Barta's bound for the XXZ model on a polyhedron of 16 triangles and 4 pentagons

For 16 spins 1/2, H = Σ (−SᵢˣSⱼˣ − SᵢʸSⱼʸ + 0.5 SᵢᶻSⱼᶻ) over 34 bonds: the path 1–2–…–16, 1–3, 1–13, 1–14, 2–6, 2–7, 3–6, 4–6, 4–15, 5–8, 5–9, 6–8, 7–12, 9–11, 10–15, 10–16, 11–16, 12–16, 13–16, 14–16. Bound the lowest energy E with total Sᶻ = 0, and the step from E to the lowest energy with Sᶻ = 1.

Bounds are rounded outwards (lower ones down, upper ones up) unless marked “about”, and the stars' minima are rounded down. Errors and the step's range come from the printed bounds.

Every exchange element is −1/2, though the graph has odd loops, so E ≥ min Hψ/ψ for any ψ > 0 on the 12,870 configurations with 8 spins down. If a counts antiparallel bonds, ψ = 1 has Hψ/ψ = 4.25 − 0.75a. As a is at most 24 and averages 34×2×8×8/(16×15) = 272/15, −13.75 ≤ E ≤ −9.350.

Take ψ = tᵃ with t = 1.16. Exchanging an antiparallel bond's spins adds −½t^(the change in a) to the diagonal energy. The worst configuration at each a:
a | configurations | down spins of the worst | Hψ/ψ
24 | 118 | {1,4,6,7,9,10,12,14} | −1.75 − ½(5 + 19t⁻²) ≥ −11.311
22 | 1508 | {1,4,5,6,7,10,11,13} | −1.25 − ½(t² + 12 + 9t⁻²) ≥ −11.268
20 | 3492 | {1,2,4,5,9,10,12,13} | −0.75 − ½(6t² + 10 + 4t⁻²) ≥ −11.274
18 | 3788 | {1,3,4,5,9,10,12,13} | −0.25 − ½(12t² + 4 + 2t⁻²) ≥ −11.067
16 | 2488 | {1,3,4,5,9,11,12,13} | 0.25 − ½(2t⁴ + 14t²) ≥ −10.980
14 | 1048 | {1,2,3,7,9,10,11,12} | 0.75 − ½(6t⁴ + 8t²) ≥ −10.065
12 | 308 | {2…6,9,10,11} | 1.25 − ½(6t⁴ + 6t²) ≥ −8.219
10 | 108 | {3,4,5,6,8,9,10,11} | 1.75 − ½(8t⁴ + 2t²) ≥ −6.839
8 | 8 | {1…6,8,9} | 2.25 − ½(t⁶ + 5t⁴ + 2t²) ≥ −4.841
6 | 4 | {1…8} | 2.75 − ½(2t⁶ + 4t⁴) ≥ −3.308
So E ≥ −11.311. Raising t worsens the row a = 20, and lowering it a = 24. Numerically, those values of a hold 37% and 6.0% of the true state's weight.

For comparison, a star of d bonds with Sᶻ = m has its lowest level at −Δ/4 − ½√((d+1)²/4 + (Δ² − 1)m²) if |m| ≤ (d − 1)/2, where Δ = 0.5 is the zz coupling. Its polarized states, at Δd/4, lie higher. H is half the sum of the stars of 4 and 6 bonds around every site, with the minima −0.125 − ½√(2.5² − 0.75×0.5²) and −0.125 − ½√(3.5² − 0.75×0.5²), so E ≥ ½(−14×1.357 − 2×1.862) = −11.361.

The eigenvector certifies −10.40656 ≤ E ≤ −10.40655. Barta's and Rayleigh's bounds, each optimized, with parameters counted after symmetry and errors relative to that upper end:
  tᵃ (1 parameter): −11.283 (8.4%) and −10.325 (0.78%)
  a factor per bond (6 parameters): −11.133 (7.0%) and −10.335 (0.69%)
  + pairs at distance 2 (16 parameters, 0.2 s): −10.794 (3.7%) and −10.3996 (0.067%)
  + all pairs (20 parameters, 0.2 s): −10.603 (1.9%) and −10.4039 (0.025%)
Rayleigh's best t is about 1.234, and at its unrounded value Barta's bound is about −12.7.

With 7 spins down, such functions give [−10.4, −10.1683]. So by them alone the step lies between −10.4 + 10.4039 = 0.0039 and −10.1683 + 10.603 = 0.4347. That sector's eigenvector certifies [−10.17145, −10.17144], and the two eigenvectors narrow the difference to [0.2351, 0.23512].